A lower bound worked in full for HNCHCN with C1–N1 at 1.5 Å, (4e, 4o)

The model geometry is planar Cs, with these bond lengths in Å: C1–N1 1.27; C1–C2 1.43; C2–N2 1.15; N1–H1 1.02; C1–H2 1.07. Angles: C1–C2–N2 180°, C2–C1–N1 124°, H2–C1–N1 118°, H1–N1–C1 116°. Dihedral: C2–C1–N1–H1 0°. From there C1–N1 is set to 1.5 Å, the pieces moving rigidly. H is the Coulomb Hamiltonian of 4 electrons in the 4 natural orbitals of a ¹A′ CASSCF/cc-pVDZ solution, with 12 inner orbitals (11 a′, 1 a″) kept full.

Orbitals (Cs labels; main atomic weights):
1 (a′): σ(C1–N1); N1 2p 52%, C1 2p 32%
2 (a″): π(C1–N1); N1 2p 51%, C1 2p 45%
3 (a″): π*(C1–N1); N1 2p 48%, C1 2p 48%
4 (a′): σ*(C1–N1); N1 2p 35%, C1 2p 31%, C1 2s 20%

With E_pq = Σ_σ a†_pσ a_qσ, and leaving out the constant energy of the nuclei and inner orbitals, H = Σ h_pq E_pq + ½ Σ (pq|rs)(E_pq E_rs − δ_qr E_ps). The integrals below, rounded to whole millihartrees (mEh), define this finite model, whose lower bounds say nothing about the continuum. Those not related to them by permutation symmetry are zero.
h₁₁ = −2332, h₂₂ = −1833, h₃₃ = −1660, h₄₄ = −1595, h₁₄ = 92, h₂₃ = 142
(11|11) = 664, (22|22) = 458, (33|33) = 504, (44|44) = 692, (11|22) = 493, (11|33) = 500, (11|44) = 657, (22|33) = 472, (22|44) = 509, (33|44) = 533
(12|12) = 38, (13|13) = 18, (14|14) = 179, (23|23) = 167, (24|24) = 29, (34|34) = 40
(11|14) = −36, (11|23) = −48, (12|13) = 1, (12|24) = 3, (12|34) = 35, (13|24) = 22, (13|34) = 1, (14|22) = −27, (14|23) = 136, (14|33) = −28, (14|44) = −38, (22|23) = −44, (23|33) = −42, (23|44) = −44, (24|34) = 2

Enclose its lowest singlet energy E by a trial state and a certificate short enough to check.

Energy bounds are rounded outwards (lower ones down, upper ones up), and floors on eigenvalues and the certificate's constant are rounded down. Gaps come from the printed energies.

The determinant Φ with occupations |2200⟩ has E₀ = 2h₁₁ + 2h₂₂ + (11|11) + (22|22) + 4(11|22) − 2(12|12) = −5312. These orthogonal functions have its spin:
E₃₂²Φ/2, with coupling to Φ (23|23) = 167, lies −2h₂₂ + 2h₃₃ − (22|22) + (33|33) − 4(11|22) + 4(11|33) + 2(12|12) − 2(13|13) = 460 above it
E₃₂E₄₁Φ, with squared norm 4 and coupling to Φ −2(13|24) + 4(14|23) = 500
E₄₁²Φ/2, with coupling to Φ (14|14) = 179
E₃₁²E₄₂²Φ/4, with coupling to Φ 0
On Φ and these, H − E₀ has the lower triangle [0; 167, 460; 500, 474, 5358; 179, 0, 474, 1584; 0, 179, 500, 167, 2050]. The coefficients 1, −0.26, −0.06, −0.09, 0.04 give E ≤ −5312 − 99.9824/1.0917 ≤ −5403.58. Full CI, which is numerically exact, gives E ≤ −5407.870, so the correlation energy E₀ − E is 95.870 mEh.

On 4 electrons, H is a sum over pairs of K = (h + h′)/3 + v, where h and h′ act on the pair's two electrons and v is their repulsion. A singlet has on average 3 singlet and 3 triplet pairs. Each costs at least K's lowest eigenvalue for its spin (the D condition). The normalized pair 11 has 2×(−2332)/3 + 664 = −890.7, and 12 has (−2332 − 1833)/3 + 493 ± 38. Here are K's blocks, as rounded lower triangles, each with a floor on its eigenvalues that was proved by exact elimination.
Singlet 11, 14, 22, 23, 33, 44: [−890.7; −7.5, −473.0; 38.0, 4.2, −764.0; 1.4, 57.0, 4.7, −525.3; 18.0, 1.4, 167.0, 7.5, −602.7; 179.0, −10.4, 29.0, 2.8, 40.0, −371.3] ≥ −952.4
Singlet 12, 13, 24, 34: [−857.3; 0.3, −812.7; 6.7, 171.0, −604.7; 158.0, 3.7, 5.3, −512.0] ≥ −919.6
Triplet 12, 13, 24, 34: [−933.3; −1.7, −848.7; −0.7, −101.0, −662.7; −114.0, −1.7, 1.3, −592.0] ≥ −968.0
Triplet 14, 23: [−831.0; 13.0, −859.3] ≥ −864.4
So E ≥ −3×952.4 − 3×968.0 = −5761.2, a gap of 369% of the correlation energy.

Holes give the Q condition. The full shell has the Fock elements F₁₁ = −2332 + 664 + 2×493 − 38 + 2×500 − 18 + 2×657 − 179 = 1397, F₂₂ = −1833 + 458 + 2×493 − 38 + 2×472 − 167 + 2×509 − 29 = 1339, F₃₃ = −1660 + 504 + 2×500 − 18 + 2×472 − 167 + 2×533 − 40 = 1629, F₄₄ = −1595 + 692 + 2×657 − 179 + 2×509 − 29 + 2×533 − 40 = 2247, F₁₄ = −96 and F₂₃ = −131, and the energy tr(h + F) = −808. Its 4 holes have −F for h and the same repulsion, and form 3 singlet and 3 triplet pairs.
Singlet 11, 14, 22, 23, 33, 44: [−267.3; −5.7, −378.7; 38.0, 4.2, −434.7; 1.4, 57.0, −0.5, −350.3; 18.0, 1.4, 167.0, 2.4, −582.0; 179.0, −8.5, 29.0, 2.8, 40.0, −806.0] ≥ −864.1
Singlet 12, 13, 24, 34: [−381.0; −3.3, −490.7; 8.0, 171.0, −657.3; 158.0, 5.0, 1.7, −719.0] ≥ −782.5
Triplet 12, 13, 24, 34: [−457.0; −5.3, −526.7; −2.0, −101.0, −715.3; −114.0, −3.0, −2.3, −799.0] ≥ −833.8
Triplet 14, 23: [−736.7; 13.0, −684.3] ≥ −739.8
So E ≥ −808 − 3×864.1 − 3×833.8 = −5901.7, a gap of 515%.

Subtracting squares first does better. Let γ_pq = ⟨E_pq⟩ and Γ_pq,rs = Σ_στ ⟨a†_pσ a†_qτ a_sτ a_rσ⟩ = Γ_qp,sr = Γ_rs,pq in a real state, so that ⟨H⟩ = Σ h_pq γ_pq + ½ Σ (pr|qs) Γ_pq,rs. ‖B‖² is ⟨B†B⟩ summed over any spin components, P†_pq = a†_p↑a†_q↓ + a†_q↑a†_p↓ (one term if p = q), and T†_pq creates a normalized triplet pair.
s₁ = ‖E₁₄ + 0.52E₂₃ + 0.27E₃₂ + 0.18E₄₁‖² = 0.0324γ₁₁ + 0.0729γ₂₂ + 0.2704γ₃₃ + γ₄₄ + 1.0324Γ₁₄,₄₁ + 0.3433Γ₂₃,₃₂ + 0.36Γ₁₁,₄₄ + 0.7272Γ₁₂,₄₃ + 1.1372Γ₁₃,₄₂ + 0.2808Γ₂₂,₃₃
s₂ = ‖T†₁₄‖² = 3 − 1.5γ₁₁ − 1.5γ₄₄ + 0.5Γ₁₄,₁₄ − 0.5Γ₁₄,₄₁
s₃ = ‖E₁₂ + 0.4E₄₃ + 0.02E₁₃‖² = γ₂₂ + 0.1604γ₃₃ + 0.04γ₂₃ + Γ₁₂,₂₁ + 0.0004Γ₁₃,₃₁ + 0.16Γ₃₄,₄₃ + 0.04Γ₁₂,₃₁ + 0.8Γ₁₃,₂₄ + 0.016Γ₁₃,₃₄
s₄ = ‖P†₁₁ + 0.23P†₂₂ + 0.13P†₄₄ + 0.07P†₃₃‖² = 1.0747 − γ₁₁ − 0.0529γ₂₂ − 0.0049γ₃₃ − 0.0169γ₄₄ + 0.5Γ₁₁,₁₁ + 0.02645Γ₂₂,₂₂ + 0.00245Γ₃₃,₃₃ + 0.00845Γ₄₄,₄₄ + 0.23Γ₁₁,₂₂ + 0.07Γ₁₁,₃₃ + 0.13Γ₁₁,₄₄ + 0.0161Γ₂₂,₃₃ + 0.0299Γ₂₂,₄₄ + 0.0091Γ₃₃,₄₄
s₅ = ‖E₂₃ − 0.58E₁₄ + 0.19E₃₂ + 0.04E₄₁‖² = 0.0016γ₁₁ + 0.0361γ₂₂ + γ₃₃ + 0.3364γ₄₄ + 0.338Γ₁₄,₄₁ + 1.0361Γ₂₃,₃₂ − 0.0464Γ₁₁,₄₄ − 0.1404Γ₁₂,₄₃ − 1.1448Γ₁₃,₄₂ + 0.38Γ₂₂,₃₃
s₆ = ‖E₁₃ + 0.81E₂₄ + 0.09E₄₂‖² = 0.0081γ₂₂ + γ₃₃ + 0.6561γ₄₄ + Γ₁₃,₃₁ + 0.6642Γ₂₄,₄₂ + 0.18Γ₁₂,₃₄ + 1.62Γ₁₄,₃₂ + 0.1458Γ₂₂,₄₄
s₇ = ‖P†₂₂ + 0.28P†₃₃ + 0.11P†₁₄ + 0.11P†₂₃‖² = 1.1268 − 0.0121γ₁₁ − 1.0121γ₂₂ − 0.0905γ₃₃ − 0.0121γ₄₄ − 0.2816γ₂₃ + 0.0121Γ₁₄,₁₄ + 0.0121Γ₁₄,₄₁ + 0.5Γ₂₂,₂₂ + 0.0121Γ₂₃,₂₃ + 0.0121Γ₂₃,₃₂ + 0.0392Γ₃₃,₃₃ + 0.22Γ₁₄,₂₂ + 0.0242Γ₁₄,₂₃ + 0.0242Γ₁₄,₃₂ + 0.0616Γ₁₄,₃₃ + 0.22Γ₂₂,₂₃ + 0.28Γ₂₂,₃₃ + 0.0616Γ₂₃,₃₃
s₈ = ‖P†₁₁ − 0.66P†₁₄‖² = 1.8712 − 1.4356γ₁₁ − 0.4356γ₄₄ + 1.32γ₁₄ + 0.5Γ₁₁,₁₁ + 0.4356Γ₁₄,₁₄ + 0.4356Γ₁₄,₄₁ − 1.32Γ₁₁,₁₄
s₉ = ‖P†₂₂ + 0.27P†₃₃ − 0.25P†₁₁ − 0.02P†₄₄‖² = 1.1358 − 0.0625γ₁₁ − γ₂₂ − 0.0729γ₃₃ − 0.0004γ₄₄ + 0.03125Γ₁₁,₁₁ + 0.5Γ₂₂,₂₂ + 0.03645Γ₃₃,₃₃ + 0.0002Γ₄₄,₄₄ − 0.25Γ₁₁,₂₂ − 0.0675Γ₁₁,₃₃ + 0.005Γ₁₁,₄₄ + 0.27Γ₂₂,₃₃ − 0.02Γ₂₂,₄₄ − 0.0054Γ₃₃,₄₄

In ⟨H⟩ − 347s₁ − 100.8s₂ − 78.3s₃ − 163s₄ − 90s₅ − 63s₆ − 28s₇ − 10.7s₈ − 8s₉, these coefficients change:
constant: −3×100.8 − 1.0747×163 − 1.1268×28 − 1.8712×10.7 − 1.1358×8 ≥ −538.24
γ₁₁: −2332 − 0.0324×347 + 1.5×100.8 + 163 − 0.0016×90 + 0.0121×28 + 1.4356×10.7 + 0.0625×8 ≈ −2012.99
γ₂₂: −1833 − 0.0729×347 − 78.3 + 0.0529×163 − 0.0361×90 − 0.0081×63 + 1.0121×28 + 8 ≈ −1895.39
γ₃₃: −1660 − 0.2704×347 − 0.1604×78.3 + 0.0049×163 − 90 − 63 + 0.0905×28 + 0.0729×8 ≈ −1915.47
γ₄₄: −1595 − 347 + 1.5×100.8 + 0.0169×163 − 0.3364×90 − 0.6561×63 + 0.0121×28 + 0.4356×10.7 + 0.0004×8 ≈ −1854.65
γ₁₄: 184 − 1.32×10.7 ≈ 169.88
γ₂₃: 284 − 0.04×78.3 + 0.2816×28 ≈ 288.75
Γ₁₁,₁₁: 332 − 0.5×163 − 0.5×10.7 − 0.03125×8 = 244.9
Γ₁₂,₂₁: 38 − 78.3 = −40.3
Γ₁₃,₃₁: 18 − 0.0004×78.3 − 63 ≈ −45.03
Γ₁₄,₁₄: 657 − 0.5×100.8 − 0.0121×28 − 0.4356×10.7 ≈ 601.6
Γ₁₄,₄₁: 179 − 1.0324×347 + 0.5×100.8 − 0.338×90 − 0.0121×28 − 0.4356×10.7 ≈ −164.26
Γ₂₂,₂₂: 229 − 0.02645×163 − 0.5×28 − 0.5×8 ≈ 206.69
Γ₂₃,₂₃: 472 − 0.0121×28 ≈ 471.66
Γ₂₃,₃₂: 167 − 0.3433×347 − 1.0361×90 − 0.0121×28 ≈ −45.71
Γ₂₄,₄₂: 29 − 0.6642×63 ≈ −12.84
Γ₃₃,₃₃: 252 − 0.00245×163 − 0.0392×28 − 0.03645×8 ≈ 250.21
Γ₃₄,₄₃: 40 − 0.16×78.3 ≈ 27.47
Γ₄₄,₄₄: 346 − 0.00845×163 − 0.0002×8 ≈ 344.62
Γ₁₁,₁₄: −72 + 1.32×10.7 ≈ −57.88
Γ₁₁,₂₂: 38 − 0.23×163 + 0.25×8 = 2.51
Γ₁₁,₃₃: 18 − 0.07×163 + 0.0675×8 = 7.13
Γ₁₁,₄₄: 179 − 0.36×347 − 0.13×163 + 0.0464×90 − 0.005×8 ≈ 37.03
Γ₁₂,₃₁: 2 − 0.04×78.3 ≈ −1.13
Γ₁₂,₃₄: 44 − 0.18×63 = 32.66
Γ₁₂,₄₃: 272 − 0.7272×347 + 0.1404×90 ≈ 32.3
Γ₁₃,₂₄: 70 − 0.8×78.3 = 7.36
Γ₁₃,₃₄: 2 − 0.016×78.3 ≈ 0.75
Γ₁₃,₄₂: 272 − 1.1372×347 + 1.1448×90 ≈ −19.58
Γ₁₄,₂₂: 6 − 0.22×28 = −0.16
Γ₁₄,₂₃: 70 − 0.0242×28 ≈ 69.32
Γ₁₄,₃₂: 44 − 1.62×63 − 0.0242×28 ≈ −58.74
Γ₁₄,₃₃: 2 − 0.0616×28 ≈ 0.28
Γ₂₂,₂₃: −88 − 0.22×28 = −94.16
Γ₂₂,₃₃: 167 − 0.2808×347 − 0.0161×163 − 0.38×90 − 0.28×28 − 0.27×8 ≈ 22.74
Γ₂₂,₄₄: 29 − 0.0299×163 − 0.1458×63 + 0.02×8 ≈ 15.1
Γ₂₃,₃₃: −84 − 0.0616×28 ≈ −85.72
Γ₃₃,₄₄: 40 − 0.0091×163 + 0.0054×8 ≈ 38.56
Sharing each, unrounded, among its equal moments gives new integrals, and a new K.
Singlet 11, 14, 22, 23, 33, 44: [−852.19; −0.88, −851.88; 2.51, −0.11, −850.22; 1.41, 5.29, 1.48, −844.34; 7.13, 0.19, 22.74, 7.44, −776.56; 37.03, −13.70, 15.10, 2.83, 38.56, −547.19] ≥ −856.82
Singlet 12, 13, 24, 34: [−850.09; −0.44, −854.52; 4.31, −6.11, −753.86; 32.48, 0.69, 6.13, −696.24] ≥ −856.84
Triplet 12, 13, 24, 34: [−769.49; 0.69, −764.46; 1.69, 13.47, −728.17; 0.18, 0.06, 2.13, −751.18] ≥ −769.60
Triplet 14, 23: [−523.35; 64.03, −752.91] ≥ −769.57
So E ≥ −538.24 − 3×856.84 − 3×769.60 = −5417.56, a gap of 10%, and with the short trial state −5417.56 ≤ E ≤ −5403.58.

What each square buys, with the weights optimized afresh each time:
square | E ≥ with those up to it | E ≥ with all but it
s₁ | −5595.4 | −5651
s₂ | −5509.6 | −5485.5
s₃ | −5493.1 | −5488.1
s₄ | −5438.7 | −5483.0
s₅ | −5430.9 | −5438.7
s₆ | −5426.7 | −5430.9
s₇ | −5422.0 | −5421.4
s₈ | −5418.3 | −5420.6
s₉ | −5417.5 | −5418.3

A semidefinite program over all squares of aa, a†a† and a†a (DQG) certifies −5411.37 (a gap of 3.7%, in 0.06 s). Adding T1 and T2′, the sums of two squares of cubic operators whose three-electron terms cancel, gives −5408.102 (a gap of 0.24%, in 0.2 s).